Ternary alloy on the centred rectangular lattice: how to share the energy among clusters

The infinite centred rectangular lattice consists of the integer points (x, y) with x + y even, with metric R² = x² + 2y². Each site holds an atom X, Y or Z. An X or Y has the energy −μ, and a pair of them has V, labelled by its symmetry class and species. Z has no energy.

class | R² | example | pairs per site
1 | 3 | (0,0) to (1,1) | 2
3 | 8 | (0,0) to (0,2) | 1

Bound the ground-state energy per site, E₀, for (V₁_XX, V₁_YY, V₁_XY, V₃_XX, V₃_YY, V₃_XY, μ_X, μ_Y) = (4, 3, 3, 2, 1, −1, 7, 6), (4, 1, −3, 1, −1, −1, 1, 2) and (10, 3, 8, −2, 5, 1, 11, 15).

With θ and P the fractions of sites and of ordered pairs that hold those species, the energy per site is E = 2V₁_XX P₁_XX + 2V₁_YY P₁_YY + 4V₁_XY P₁_XY + V₃_XX P₃_XX + V₃_YY P₃_YY + 2V₃_XY P₃_XY − μ_X θ_X − μ_Y θ_Y. If a cluster's energy ε averages to E over its symmetry images, then E₀ ≥ min ε. Equal shares divide each coefficient by the number of such terms in the cluster. Optimized shares, from a linear program, move weight between terms that are congruent under the lattice's symmetries. Consistent marginals also allow differences of congruent products that are not in H, which average to zero too. Every bound is checked exactly on all states. The clusters need not be nested, and a site's letter also stands for its value.

sites | cluster | terms in θ_X, θ_Y, P₁_XX, P₁_YY, P₁_XY, P₃_XX, P₃_YY, P₃_XY | states up to symmetry
4 | a (1,−1), b (0,0), c (2,0), d (1,1) | 4, 4, 4, 4, 8, 1, 1, 2 | 36
5 | a (0,0), b (2,0), c (1,1), d (0,2), e (2,2) | 5, 5, 4, 4, 8, 2, 2, 4 | 81
6 | a (−1,−1), b (5,−1), c (0,0), d (4,0), e (−1,1), f (5,1) | 6, 6, 4, 4, 8, 2, 2, 4 | 216
7 | a (1,−1), b (0,0), c (2,0), d (1,1), e (0,2), f (2,2), g (1,3) | 7, 7, 8, 8, 16, 4, 4, 8 | 648

The 4-site cluster can be checked by hand. The table below lists its states up to symmetry, with their sums of the terms in θ_X, θ_Y, P₁_XX, P₁_YY, P₁_XY, P₃_XX, P₃_YY, P₃_XY, and their energies.
For (4, 3, 3, 2, 1, −1, 7, 6), equal shares for (θ_X, θ_Y, P₁_XX, P₁_YY, P₁_XY, P₃_XX, P₃_YY, P₃_XY) are (−7/4, −3/2, 2, 3/2, 3/2, 2, 1, −1), which gives ε₁ ≥ −17/4. Adding (1/8)(aˣ + dˣ) − (1/8)(bˣ + cˣ) + (3/8)(aʸ + dʸ) − (3/8)(bʸ + cʸ) (aˣ is 1 if a holds X, and otherwise 0), which averages to 0, gives ε₁′ ≥ −15/4.
For (4, 1, −3, 1, −1, −1, 1, 2), equal shares are (−1/4, −1/2, 2, 1/2, −3/2, 1, −1, −1), which gives ε₂ ≥ −17/2. Adding (1/4)(aʸbˣ + aʸcˣ + bˣdʸ + cˣdʸ) − (1/4)(aˣbʸ + aˣcʸ + bʸdˣ + cʸdˣ), which averages to 0, gives ε₂′ ≥ −15/2.
For (10, 3, 8, −2, 5, 1, 11, 15), equal shares are (−11/4, −15/4, 5, 3/2, 4, −2, 5, 1), which gives ε₃ ≥ −33/4. Adding (11/20)(aˣ + dˣ) − (11/20)(bˣ + cˣ) − (33/20)(aʸ + dʸ) + (33/20)(bʸ + cʸ), which averages to 0, gives ε₃′ ≥ −33/5.

abcd | sums of its terms | 4ε₁ | 8ε₁′ | 4ε₂ | 4ε₂′ | 4ε₃ | 10ε₃′
ZZZZ | 0, 0, 0, 0, 0, 0, 0, 0 | 0 | 0 | 0 | 0 | 0 | 0
ZZZX | 1, 0, 0, 0, 0, 0, 0, 0 | −7 | −13 | −1 | −1 | −11 | −22
ZZZY | 0, 1, 0, 0, 0, 0, 0, 0 | −6 | −9 | −2 | −2 | −15 | −54
ZZXZ | 1, 0, 0, 0, 0, 0, 0, 0 | −7 | −15 | −1 | −1 | −11 | −33
ZZXX | 2, 0, 1, 0, 0, 0, 0, 0 | −6 | −12 | 6 | 6 | −2 | −5
ZZXY | 1, 1, 0, 0, 1, 0, 0, 0 | −7 | −12 | −9 | −8 | −10 | −47
ZZYZ | 0, 1, 0, 0, 0, 0, 0, 0 | −6 | −15 | −2 | −2 | −15 | −21
ZZYX | 1, 1, 0, 0, 1, 0, 0, 0 | −7 | −16 | −9 | −10 | −10 | −3
ZZYY | 0, 2, 0, 1, 0, 0, 0, 0 | −6 | −12 | −2 | −2 | −24 | −60
ZXXZ | 2, 0, 0, 0, 0, 0, 0, 0 | −14 | −30 | −2 | −2 | −22 | −66
ZXXX | 3, 0, 2, 0, 0, 0, 0, 0 | −5 | −11 | 13 | 13 | 7 | 12
ZXXY | 2, 1, 0, 0, 2, 0, 0, 0 | −8 | −15 | −16 | −14 | −5 | −40
ZXYZ | 1, 1, 0, 0, 0, 0, 0, 0 | −13 | −30 | −3 | −3 | −26 | −54
ZXYX | 2, 1, 1, 0, 1, 0, 0, 0 | −6 | −15 | −2 | −3 | −1 | 14
ZXYY | 1, 2, 0, 1, 1, 0, 0, 0 | −7 | −15 | −9 | −8 | −19 | −53
ZYYZ | 0, 2, 0, 0, 0, 0, 0, 0 | −12 | −30 | −4 | −4 | −30 | −42
ZYYX | 1, 2, 0, 0, 2, 0, 0, 0 | −7 | −19 | −17 | −19 | −9 | 16
ZYYY | 0, 3, 0, 2, 0, 0, 0, 0 | −6 | −15 | −2 | −2 | −33 | −66
XZZX | 2, 0, 0, 0, 0, 1, 0, 0 | −6 | −10 | 2 | 2 | −30 | −64
XZZY | 1, 1, 0, 0, 0, 0, 0, 1 | −17 | −30 | −7 | −7 | −22 | −66
XZXX | 3, 0, 2, 0, 0, 1, 0, 0 | 3 | 7 | 17 | 17 | −1 | 3
XZXY | 2, 1, 1, 0, 1, 0, 0, 1 | −10 | −17 | −6 | −5 | 3 | −9
XZYX | 2, 1, 0, 0, 2, 1, 0, 0 | 0 | −1 | −12 | −14 | −13 | −5
XZYY | 1, 2, 0, 1, 1, 0, 0, 1 | −11 | −21 | −13 | −14 | −15 | −32
XXXX | 4, 0, 4, 0, 0, 1, 0, 0 | 12 | 24 | 32 | 32 | 28 | 70
XXXY | 3, 1, 2, 0, 2, 0, 0, 1 | −3 | −4 | −5 | −3 | 28 | 48
XXYX | 3, 1, 2, 0, 2, 1, 0, 0 | 9 | 16 | 3 | 1 | 16 | 62
XXYY | 2, 2, 1, 1, 2, 0, 0, 1 | −4 | −8 | −12 | −12 | 10 | 25
XYYX | 2, 2, 0, 0, 4, 1, 0, 0 | 6 | 8 | −26 | −30 | 4 | 54
XYYY | 1, 3, 0, 2, 2, 0, 0, 1 | −5 | −12 | −19 | −21 | −8 | 2
YZZY | 0, 2, 0, 0, 0, 0, 1, 0 | −8 | −10 | −8 | −8 | −10 | −58
YZXY | 1, 2, 0, 0, 2, 0, 1, 0 | −3 | −1 | −21 | −19 | 11 | −11
YZYY | 0, 3, 0, 2, 0, 0, 1, 0 | −2 | −1 | −6 | −6 | −13 | −49
YXXY | 2, 2, 0, 0, 4, 0, 1, 0 | 2 | 8 | −34 | −30 | 32 | 36
YXYY | 1, 3, 0, 2, 2, 0, 1, 0 | 3 | 8 | −19 | −17 | 8 | −2
YYYY | 0, 4, 0, 4, 0, 0, 1, 0 | 4 | 8 | −4 | −4 | −16 | −40

For (4, 3, 3, 2, 1, −1, 7, 6), take species Y at (0,0); species X at (0,2); otherwise species Z, with periods (2,2), (2,−2) (4-site cell). Its moments (θ_X, θ_Y, P₁_XX, P₁_YY, P₁_XY, P₃_XX, P₃_YY, P₃_XY) are (1/4, 1/4, 0, 0, 0, 0, 0, 1/4), so E₀ ≤ −15/4. The table gives a lowest state of each cluster under equal shares, and its lower bounds. Gaps, in brackets, are relative to the ordering energy (a uniformly random configuration’s energy minus this one’s), −4/3 + 15/4 = 29/12. Consistent marginals gain nothing over optimized shares on these clusters.

sites | lowest state | equal | optimized
4 | XZZY | −17/4 (21%) | −15/4
5 | XXZYY | −31/5 (101%) | −15/4
6 | XXZZYY | −16/3 (66%) | −15/4
7 | ZXXZYYZ | −59/14 (19%) | −15/4

So E₀ = −15/4. On 4 sites equal shares pick XZZY, which, averaged over the cluster's symmetries, gives ⟨bʸ⟩ = 0 but ⟨aʸ⟩ = 1/2, although these are congruent.

For (4, 1, −3, 1, −1, −1, 1, 2), take species Y where x ≡ 0 mod 2; otherwise species X (2-site cell). Its moments are (1/2, 1/2, 0, 0, 1/2, 1/2, 1/2, 0), so E₀ ≤ −15/2. Gaps, in brackets, are relative to the ordering energy, −13/9 + 15/2 = 109/18. Consistent marginals gain nothing over optimized shares on these clusters.

sites | lowest state | equal | optimized
4 | YXXY | −17/2 (17%) | −15/2
5 | YYXYY | −44/5 (21%) | −15/2
6 | YYXXYY | −26/3 (19%) | −15/2
7 | XYYXYYX | −53/7 (1.2%) | −15/2

So E₀ = −15/2. On 4 sites equal shares pick YXXY, which gives ⟨aˣbʸ⟩ = 0 but ⟨aʸbˣ⟩ = 1.

For (10, 3, 8, −2, 5, 1, 11, 15), take species X where y ≡ 0 mod 5; species Y for 2, 3; otherwise species Z (5-site cell). Its moments are (1/5, 2/5, 0, 1/5, 0, 0, 0, 1/5), so E₀ ≤ −33/5. Gaps, in brackets, are relative to the ordering energy, −5/3 + 33/5 = 74/15. Consistent marginals gain nothing over optimized shares on these clusters.

sites | lowest state | equal | optimized
4 | ZYYY | −33/4 (33%) | −33/5
5 | XXZXX | −54/5 (85%) | −33/5
6 | XXZZXX | −28/3 (55%) | −33/5
7 | ZXXZYYY | −53/7 (20%) | −33/5

So E₀ = −33/5.

The linear programs for the two largest clusters took 0.08 s on 6 sites and 0.2 s on 7 sites.